A one-dimensional cluster A₃B with contact forces

The real line holds three bosons A of mass 1 and one particle B of mass 3. H = Σpᵢ²/2mᵢ + Σgᵢⱼδ(xᵢ − xⱼ) over six pairs (ħ = 1), where g(AA) = −1 and g(AB) = −3. Is A₃B stable, and where is the bottom E of its spectrum?

Decimal bounds, including those on the margin of stability, are rounded outwards (lower ones down, upper ones up). Percentages come from the printed bounds.

A pair of reduced mass μ has the cusp exp(−κ|x|), with κ = −μg: κ(AA) = 1 × 1/2 = 1/2 and κ(AB) = 3 × 3/4 = 9/4. So A₂ is bound at −½ × 1/2 × 1 = −1/4 and AB is bound at −½ × 9/4 × 3 = −27/8.

Hall–Post: the internal kinetic energy is the sum of the pairs' relative ones with weights (mᵢ + mⱼ)/6, and each weight divides that pair's energy. That gives E ≥ −3 × (1/4)/(1/3) − 3 × (27/8)/(2/3) = −279/16 = −17.4375.

Barta: E is at least the least Hψ/ψ of any positive ψ. The product ψ of the six cusps cancels every δ, and decays in each gap at the rate a = Σκ of the pairs spanning it. With vᵢ = −∂ᵢ ln ψ/mᵢ, the two orderings up to reflection have
ordering | a | v | Hψ/ψ = −Σ½mv² | probability
AAAB | 13/4, 11/2, 27/4 | −13/4, −9/4, −5/4, 9/4 | −169/32 − 81/32 − 25/32 − 243/32 = −259/16 | 13/40
AABA | 13/4, 11/2, 13/4 | −13/4, −9/4, 3/4, 13/4 | −169/32 − 81/32 − 27/32 − 169/32 = −223/16 | 27/40
The least value, in AAAB, proves E ≥ −259/16 = −16.1875. The probabilities go as 1/Πa, and averaging gives E ≤ −2347/160 ≤ −14.6687.

The v need not be a gradient. Squaring ∂ᵢ + mᵢvᵢ proves E ≥ −max Σ½mv² whenever the separation speeds of two neighbours, before and after their exchange, add up to at least −2g: 2 for AA and 6 for AB. The optimum rounds to this, with v reversed and negated in mirror images.
ordering | v | Σ½mv²
AAAB | −3.14, −2.14, −1.14, 2.13 | 14.67475
AABA | −3.29, −2.29, 0.71, 3.44 | 14.70705
In AABA, for instance, AA has 2 × 1 = 2, AB has 3 + 3 = 6 with ABAA and BA has 2.73 + 3.27 = 6 with AAAB. Hence E ≥ −14.70705.

For an upper bound, let the rate in a gap depend freely on the two groups that it separates: a = 3.3 for A–A₂B, 6.6 for B–A₃ and 5.5 for A₂–AB.
ordering | probability | v | Σ½mv² | contacts Σga
AAAB | 0.3333 | −3.3, −2.2, −1.1, 2.2 | 15.73 | −3.3 − 5.5 − 19.8 = −28.6
AABA | 0.6667 | −3.3, −2.2, 11/15, 3.3 | 14.12 | −3.3 − 16.5 − 9.9 = −29.7
The unrounded entries give E ≤ −14.6788, and sums of 3, 8 and 24 such functions, with identical particles told apart and then symmetrized, give −14.6836, −14.6851 and −14.6856 (0.67 s).

Against E ≤ −14.6856, relative gaps are 19% for Hall–Post, 10% for Barta and 0.069% for the unrounded v, whose bound is −14.6958 (7 ms). Uncertified, the optimum's multipliers (and the trial state) give probability 0.651 (0.660) to AABA and 0.349 (0.340) to AAAB, while ⟨δ⟩ is 1.69 (1.71) for AA and 2.70 (2.70) for AB.

The same bound on the fragments gives thresholds of at least −8.1911 for A + A₂B, −29/8 for A₂ + AB and −1 for B + A₃. So A₃B is stable, by at least 6.4945, or about 44% of |E|.